Confining the equilibrium size of ¹A₁ in two electrons on four charges 2/3 (T shape)

Two electrons move in the continuum around fixed point charges: X(2), X(3) and X(4) are each a distance R from X(1), with X(2) and X(3) opposite and X(4) at right angles to them. In atomic units Ĥ = h₁ + h₂ + 1/r₁₂ + C/R, with h = −∇²/2 − (2/3)/r_X(1) − (2/3)/r_X(2) − (2/3)/r_X(3) − (2/3)/r_X(4). Here C/R is the centres' exact repulsion, so C is 3·(4/9)/1 + 2·(4/9)/1.414 + (4/9)/2 ≈ 2.184. The point group is C2v, with X(1) at (0, 0, −0.25)R, X(2) at (0, 1.00, −0.25)R, X(3) at (0, −1.00, −0.25)R and X(4) at (0, 0, 0.75)R. E(R) is the lowest level in ¹A₁ (totally symmetric). Where is its minimum, with the shape held fixed?

Bounds are rounded outwards (lower ones down, upper ones up), C is rounded down in the bound for small R, and each chord's constant term comes from its rounded slope. Gaps and percentages come from the printed numbers, and the gaps are rounded up.

At each size, h is replaced by certified lower bounds on its levels, and 1/r₁₂ by the smaller (Q r₁₂ Q)⁻¹ on a set Q of orbital pairs. That is Bazley's lower bound on E, and it also gives a ρ below the next level. A normalized ψ of K correlated Gaussians gives the upper bound λ, with residual r = (Ĥ − λ)ψ. For a shift c that makes Ĥ + c positive, (Ĥ − E)(Ĥ − ρ)/(Ĥ + c) ≥ 0. This weighted form of Temple's inequality puts E within the gap μ(ρ + c)/(ρ − λ) of λ, for a certified μ ≥ ⟨r|(Ĥ + c)⁻¹|r⟩, rounded up far enough to cover the rounding of λ. An uncertified scan with a small basis locates the well and guides the choice of sizes. At R = 1.67, where ρ = −0.359 and c = 2.363:

K | λ | weighted gap
8 | −0.8074 | 0.0127·2.004/0.4484 ≤ 0.0568
16 | −0.8110 | 0.00369·2.004/0.4520 ≤ 0.0164
32 | −0.81227 | 0.000811·2.004/0.45327 ≤ 0.00359
64 | −0.812531 | 0.000116·2.004/0.453531 ≤ 0.000513
128 | −0.8125681 | 1.20×10⁻⁵·2.004/0.4535681 ≤ 0.0000531
256 | −0.81257183 | 1.53×10⁻⁶·2.004/0.45357183 ≤ 0.00000676

The well's lowest upper bound is U = −0.81257183, at R = 1.67. Other sizes, each with its own c, can do with fewer Gaussians where they lie well above that:

R | Bazley | ρ | K | λ | weighted gap | best lower bound L | seconds
0.5 | 0.4420 | 1.565 | 8 | 0.4864 | 0.0148·5.597/1.0786 ≤ 0.0768 | 0.4420 | 7.5
1.1 | −0.7439 | −0.059 | 32 | −0.71874 | 0.000528·3.056/0.65974 ≤ 0.00245 | −0.72119 | 8.4
1.52 | −0.8260 | −0.311 | 128 | −0.8088279 | 1.10×10⁻⁵·2.393/0.4978279 ≤ 0.0000529 | −0.8088808 | 25
1.633 | −0.8281 | −0.348 | 256 | −0.81239081 | 1.63×10⁻⁶·2.275/0.46439081 ≤ 0.00000799 | −0.81239880 | 65
1.658 | −0.8281 | −0.355 | 256 | −0.81255919 | 1.54×10⁻⁶·2.268/0.45755919 ≤ 0.00000764 | −0.81256683 | 66
1.67 | −0.8278 | −0.359 | 256 | −0.81257183 | 1.53×10⁻⁶·2.004/0.45357183 ≤ 0.00000676 | −0.81257859 | 71
1.677 | −0.8279 | −0.361 | 256 | −0.81255955 | 1.78×10⁻⁶·1.987/0.45155955 ≤ 0.00000784 | −0.81256739 | 71
1.702 | −0.8274 | −0.367 | 256 | −0.8124032 | 2.54×10⁻⁶·1.98/0.4454032 ≤ 0.0000113 | −0.8124145 | 69
1.83 | −0.8228 | −0.397 | 128 | −0.8092453 | 1.34×10⁻⁵·1.86/0.4122453 ≤ 0.0000605 | −0.8093058 | 27
2.5 | −0.7699 | −0.483 | 32 | −0.76135 | 0.000956·1.514/0.27835 ≤ 0.00520 | −0.76655 | 8.5
5.5 | −0.5675 | −0.522 | 8 | −0.551 | 0.0221·1.211/0.029 ≤ 0.923 | −0.5675 | 6.5
12 | −0.4819 | −0.472 | 8 | −0.466 | no bound | −0.4819 | 5.5

Scaling lengths by R turns R²Ĥ into a kinetic energy plus R times a fixed potential, so R²E is concave and lies above its chords. Between sizes a and b, R²(E − U) is therefore at least its own chord less |U|(R − a)(b − R). Give each size with L > U the reach w = R√((L − U)/|U|), rounded down. By Cauchy–Schwarz, E stays above U between two sizes whose reaches add up to more than the step between them:

R | L − U | w | w + next w, against the step
0.5 | 1.25457183 | 0.621 | 0.989 > 0.6
1.1 | 0.09138183 | 0.368 | 0.47 > 0.42
1.52 | 0.00369103 | 0.102 | 0.1258 > 0.113
1.633 | 0.00017303 | 0.0238 | 0.02791 > 0.025
1.658 | 0.00000500 | 0.00411 | —
1.67 | −0.00000676 | no reach | —
1.677 | 0.00000444 | 0.00392 | 0.02752 > 0.025
1.702 | 0.00015733 | 0.0236 | 0.1396 > 0.128
1.83 | 0.00326603 | 0.116 | 0.71 > 0.67
2.5 | 0.04602183 | 0.594 | 3.614 > 3
5.5 | 0.24507183 | 3.02 | 10.67 > 6.5
12 | 0.33067183 | 7.65 | —

For small R, uniting the centres and dropping the electrons' repulsion (1s², charge 8/3) gives E ≥ −64/9 + 2.184/R, which is at least 0.16 up to R = 0.3. Its reach there is 0.328, and 0.949 > 0.2 joins it to R = 0.5. For large R, the lowest level of h is above −0.3895 at R = 12 and never falls on stretching (Lieb and Simon), so from there on E ≥ −0.7790 > U. Over all R, then, E is lowest between R = 1.658 and 1.677 (±0.57%). The chords there, rounded down to R²E ≥ 2.25441532 − 2.70695554R and 2.26818493 − 2.71520082R, keep E above −0.8125842 and −0.8125788, so that minimum is in [−0.8125842, −0.81257183]. The minimum is between 0.36812738 and 0.3681398 below separated centres with one 1s electron on a charge 2/3 and one 1s electron on another charge 2/3 (−2/9 − 2/9 = −4/9), a depth known to ±0.0017%. Other ways of breaking up, or of changing shape, may lie lower. Bazley's bounds alone first exceed U at R = 1.1 and 2.5, going outwards.